Order of two Bloch levels at X in a tetragonal lattice with space group P4₂/m

A particle in the infinite continuum has H = −∇² + V, with

V = −0.1 C₁ + 0.2 C₂ − 0.05 C₃
C₁ = cos x + cos y
C₂ = cos x cos z − cos y cos z
C₃ = cos(2x − y) + cos(x + 2y)

The coordinates are the phases bᵢ·r of the cell's reciprocal basis, so ∇² = ∂x² + ∂y² + 0.75∂z², with energies in units of ħ²b₁²/2m. Reciprocal vectors G = (h, j, l) have integer entries, and |G|² = h² + j² + 0.75l².

At Bloch vector k = (1/2, 0, 0), sector A is even under (x, y, z) → (x, y, −z), and odd under (−x, −y, z). Sector B is even under (x, y, −z) and (−x, −y, −z). Bound their lowest levels, E_A and E_B, and Δ = E_B − E_A.

Bounds are rounded outwards (lower ones down, upper ones up). Percentages, and bounds on Δ for this V, come from the printed numbers.

Term by term V ≥ −(0.1×2 + 0.2×2 + 0.05×2) = −0.7, and subdividing the cell proves V ≥ v = −0.401.

Sector A has symmetrized waves of kinetic energy 0.25, 1, 1.25, …, of which 20 are needed.

function | kinetic energy t | mean square
f₁ = sin(x/2) | 0.25 | 1/2
f₂ = sin(x/2) cos z | 1 | 1/4
f₃ = sin(x/2 + y) | 1.25 | 1/2
f₄ = sin(x/2 − y) | 1.25 | 1/2
f₅ = sin(x/2 + y) cos z | 2 | 1/4
f₆ = sin(x/2 − y) cos z | 2 | 1/4
f₇ = sin(3x/2) | 2.25 | 1/2
f₈ = sin(3x/2) cos z | 3 | 1/4
f₉ = sin(3x/2 − y) | 3.25 | 1/2
f₁₀ = sin(x/2) cos 2z | 3.25 | 1/4
f₁₁ = sin(3x/2 − y) cos z | 4 | 1/4
f₁₂ = sin(x/2 + 2y) | 4.25 | 1/2
f₁₃ = sin(x/2 + y) cos 2z | 4.25 | 1/4
f₁₄ = sin(x/2 − y) cos 2z | 4.25 | 1/4
f₁₅ = sin(x/2 + 2y) cos z | 5 | 1/4
f₁₆ = sin(3x/2) cos 2z | 5.25 | 1/4
f₁₇ = sin(3x/2 + 2y) | 6.25 | 1/2
f₁₈ = sin(3x/2 + 2y) cos z | 7 | 1/4
f₁₉ = sin(5x/2 − y) | 7.25 | 1/2
f₂₀ = sin(5x/2 − y) cos z | 8 | 1/4

C₁f₁ = −(1/2) f₁ + (1/2) f₃ + (1/2) f₄ + (1/2) f₇
C₂f₁ = −(1/2) f₂ − (1/2) f₅ − (1/2) f₆ + (1/2) f₈
C₃f₁ = −(1/2) f₉ − (1/2) f₁₂ + (1/2) f₁₇ + (1/2) f₁₉
Vf₁ = 0.05 f₁ − 0.1 f₂ − 0.05 f₃ − 0.05 f₄ − 0.1 f₅ − 0.1 f₆ − 0.05 f₇ + 0.1 f₈ + 0.025 f₉ + 0.025 f₁₂ − 0.025 f₁₇ − 0.025 f₁₉
C₁f₂ = −(1/2) f₂ + (1/2) f₅ + (1/2) f₆ + (1/2) f₈
C₂f₂ = −(1/4) f₁ − (1/4) f₃ − (1/4) f₄ + (1/4) f₇ − (1/4) f₁₀ − (1/4) f₁₃ − (1/4) f₁₄ + (1/4) f₁₆
C₃f₂ = −(1/2) f₁₁ − (1/2) f₁₅ + (1/2) f₁₈ + (1/2) f₂₀
Vf₂ = −0.05 f₁ + 0.05 f₂ − 0.05 f₃ − 0.05 f₄ − 0.05 f₅ − 0.05 f₆ + 0.05 f₇ − 0.05 f₈ − 0.05 f₁₀ + 0.025 f₁₁ − 0.05 f₁₃ − 0.05 f₁₄ + 0.025 f₁₅ + 0.05 f₁₆ − 0.025 f₁₈ − 0.025 f₂₀

So f₁ has energy θ = 0.25 + 0.05 = 0.3, and squared couplings (after normalization) w₂ = 0.1²/2 = 0.005, w₃ = 0.05² = 0.0025, w₄ = 0.05² = 0.0025, w₅ = 0.1²/2 = 0.005, w₆ = 0.1²/2 = 0.005, w₇ = 0.05² = 0.0025, w₈ = 0.1²/2 = 0.005, w₉ = 0.025² = 0.000625, w₁₂ = 0.025² = 0.000625, w₁₇ = 0.025² = 0.000625 and w₁₉ = 0.025² = 0.000625. Orthogonal to f₁ and f₂, H ≥ t + v ≥ 1.25 − 0.401 = 0.849. So E = 0.2699 is a lower bound if the Schur complement of H − E on f₁ and f₂ is nonnegative. Each other function lowers that by at most the product of its couplings over t + v − E, which leaves 1/2 × [[a, b], [b, c]], with
a = 0.0301 − 0.005/0.5791 − 0.01/1.3291 − 0.0025/1.5791 − 0.005/2.3291 − 0.000625/2.5791 − 0.000625/3.5791 − 0.000625/5.5791 − 0.000625/6.5791 ≥ 0.00958
c = 0.39005 − 0.005/0.5791 − 0.0025/1.3291 − 0.0025/1.5791 − 0.00125/2.3291 − 0.00125/2.5791 − 0.0003125/3.3291 − 0.0025/3.5791 − 0.0003125/4.3291 − 0.00125/4.5791 − 0.0003125/6.3291 − 0.0003125/7.3291 ≥ 0.3757
|b| = |−0.05 − 0.005/0.5791 − 0.005/1.3291 + 0.0025/1.5791 + 0.0025/2.3291| ≤ 0.05974
As a > 0 and ac ≥ b², E_A ≥ 0.2699. From above, f₁ + u f₂ has energy (0.3 − 0.1 u + 0.525 u²)/(1 + 0.5 u²), and u = 0.13 gives E_A ≤ 0.2934.

Sector B starts at t = 0.25, 1, 1.25, …, of which 20 are needed.

function | t | mean square
g₁ = cos(x/2) | 0.25 | 1/2
g₂ = cos(x/2) cos z | 1 | 1/4
g₃ = cos(x/2 + y) | 1.25 | 1/2
g₄ = cos(x/2 − y) | 1.25 | 1/2
g₅ = cos(x/2 + y) cos z | 2 | 1/4
g₆ = cos(x/2 − y) cos z | 2 | 1/4
g₇ = cos(3x/2) | 2.25 | 1/2
g₈ = cos(3x/2) cos z | 3 | 1/4
g₉ = cos(3x/2 − y) | 3.25 | 1/2
g₁₀ = cos(x/2) cos 2z | 3.25 | 1/4
g₁₁ = cos(3x/2 − y) cos z | 4 | 1/4
g₁₂ = cos(x/2 + 2y) | 4.25 | 1/2
g₁₃ = cos(x/2 + y) cos 2z | 4.25 | 1/4
g₁₄ = cos(x/2 − y) cos 2z | 4.25 | 1/4
g₁₅ = cos(x/2 + 2y) cos z | 5 | 1/4
g₁₆ = cos(3x/2) cos 2z | 5.25 | 1/4
g₁₇ = cos(3x/2 + 2y) | 6.25 | 1/2
g₁₈ = cos(3x/2 + 2y) cos z | 7 | 1/4
g₁₉ = cos(5x/2 − y) | 7.25 | 1/2
g₂₀ = cos(5x/2 − y) cos z | 8 | 1/4

C₁g₁ = (1/2) g₁ + (1/2) g₃ + (1/2) g₄ + (1/2) g₇
C₂g₁ = (1/2) g₂ − (1/2) g₅ − (1/2) g₆ + (1/2) g₈
C₃g₁ = (1/2) g₉ + (1/2) g₁₂ + (1/2) g₁₇ + (1/2) g₁₉
Vg₁ = −0.05 g₁ + 0.1 g₂ − 0.05 g₃ − 0.05 g₄ − 0.1 g₅ − 0.1 g₆ − 0.05 g₇ + 0.1 g₈ − 0.025 g₉ − 0.025 g₁₂ − 0.025 g₁₇ − 0.025 g₁₉
C₁g₂ = (1/2) g₂ + (1/2) g₅ + (1/2) g₆ + (1/2) g₈
C₂g₂ = (1/4) g₁ − (1/4) g₃ − (1/4) g₄ + (1/4) g₇ + (1/4) g₁₀ − (1/4) g₁₃ − (1/4) g₁₄ + (1/4) g₁₆
C₃g₂ = (1/2) g₁₁ + (1/2) g₁₅ + (1/2) g₁₈ + (1/2) g₂₀
Vg₂ = 0.05 g₁ − 0.05 g₂ − 0.05 g₃ − 0.05 g₄ − 0.05 g₅ − 0.05 g₆ + 0.05 g₇ − 0.05 g₈ + 0.05 g₁₀ − 0.025 g₁₁ − 0.05 g₁₃ − 0.05 g₁₄ − 0.025 g₁₅ + 0.05 g₁₆ − 0.025 g₁₈ − 0.025 g₂₀

Here θ = 0.25 − 0.05 = 0.2, and w₂ = 0.1²/2 = 0.005, w₃ = 0.05² = 0.0025, w₄ = 0.05² = 0.0025, w₅ = 0.1²/2 = 0.005, w₆ = 0.1²/2 = 0.005, w₇ = 0.05² = 0.0025, w₈ = 0.1²/2 = 0.005, w₉ = 0.025² = 0.000625, w₁₂ = 0.025² = 0.000625, w₁₇ = 0.025² = 0.000625 and w₁₉ = 0.025² = 0.000625. Keeping g₁ and g₂, with E = 0.1767 below 1.25 − 0.401:
a = 0.0233 − 0.005/0.6723 − 0.01/1.4223 − 0.0025/1.6723 − 0.005/2.4223 − 0.000625/2.6723 − 0.000625/3.6723 − 0.000625/5.6723 − 0.000625/6.6723 ≥ 0.00466
c = 0.38665 − 0.005/0.6723 − 0.0025/1.4223 − 0.0025/1.6723 − 0.00125/2.4223 − 0.00125/2.6723 − 0.0003125/3.4223 − 0.0025/3.6723 − 0.0003125/4.4223 − 0.00125/4.6723 − 0.0003125/6.4223 − 0.0003125/7.4223 ≥ 0.37377
|b| = |0.05 − 0.005/0.6723 − 0.005/1.4223 + 0.0025/1.6723 + 0.0025/2.4223| ≤ 0.04158
As a > 0 and ac ≥ b², E_B ≥ 0.1767. From above, g₁ + u g₂ has energy (0.2 + 0.1 u + 0.475 u²)/(1 + 0.5 u²), and u = −0.13 gives E_B ≤ 0.1934.

So far −0.1167 ≤ Δ ≤ −0.0765, which already puts B lower. Now let P project on a sector's n functions of least kinetic energy, listed above or not. Ritz's upper bound ignores the rest. Schur's lower bound keeps the couplings to them, but lowers V to −0.401 among them. Aronszajn's lowers W = V + 0.401 ≥ 0 to WP(PWP)⁻¹PW, and also bounds the second level, which Temple's inequality needs.

sector | n | Ritz (upper) | Schur | Aronszajn | Temple | (upper − best lower)/splitting | time
A | 1 | 0.300 | 0.264 | 0.267 | 0.206 | 34% | 13 ms
A | 4 | 0.288 | 0.274 | 0.274 | 0.258 | 15% | 16 ms
A | 11 | 0.27738 | 0.27699 | 0.27699 | 0.27479 | 0.41% | 6 ms
A | 25 | 0.277119 | 0.277020 | 0.277020 | 0.276234 | 0.10% | 7 ms
A | 57 | 0.27702620 | 0.27702592 | 0.27702592 | 0.27702167 | 0.00029% | 16 ms
B | 1 | 0.200 | 0.169 | 0.172 | 0.128 | 29% | 6 ms
B | 4 | 0.190 | 0.179 | 0.179 | 0.162 | 11% | 6 ms
B | 11 | 0.18137 | 0.18087 | 0.18087 | 0.17813 | 0.52% | 7 ms
B | 25 | 0.18101 | 0.18090 | 0.18090 | 0.18006 | 0.11% | 9 ms
B | 57 | 0.18090888 | 0.18090861 | 0.18090861 | 0.18090443 | 0.00028% | 16 ms

Hence −0.09611759 ≤ Δ ≤ −0.09611704, and B is lower. Among all the levels at this k (uncertified), E_A is band 2 and E_B is band 1.

First-order perturbation theory gives Δ = −0.1. Second order gives 0.3 − 0.005/0.75 − 0.005/1 − 0.01/1.75 − 0.0025/2 − 0.005/2.75 − 0.000625/3 − 0.000625/4 − 0.000625/6 − 0.000625/7 ≈ 0.27899 for A, which is provably too high, by about 2.0% of |Δ|. For B it gives 0.2 − 0.005/0.75 − 0.005/1 − 0.01/1.75 − 0.0025/2 − 0.005/2.75 − 0.000625/3 − 0.000625/4 − 0.000625/6 − 0.000625/7 ≈ 0.17899, which is provably too low, by about 2.0% of |Δ|.

With λV in place of V, second order predicts Δ ≈ −0.1 λ.

λ | predicted | certified Δ
−1 | 0.100 | [0.0961, 0.0962]
0.25 | −0.0250 | [−0.0250, −0.0249]
0.5 | −0.0500 | [−0.0496, −0.0495]
1 | −0.100 | [−0.0962, −0.0961]
2 | −0.200 | [−0.172, −0.171]
4 | −0.400 | [−0.232, −0.231]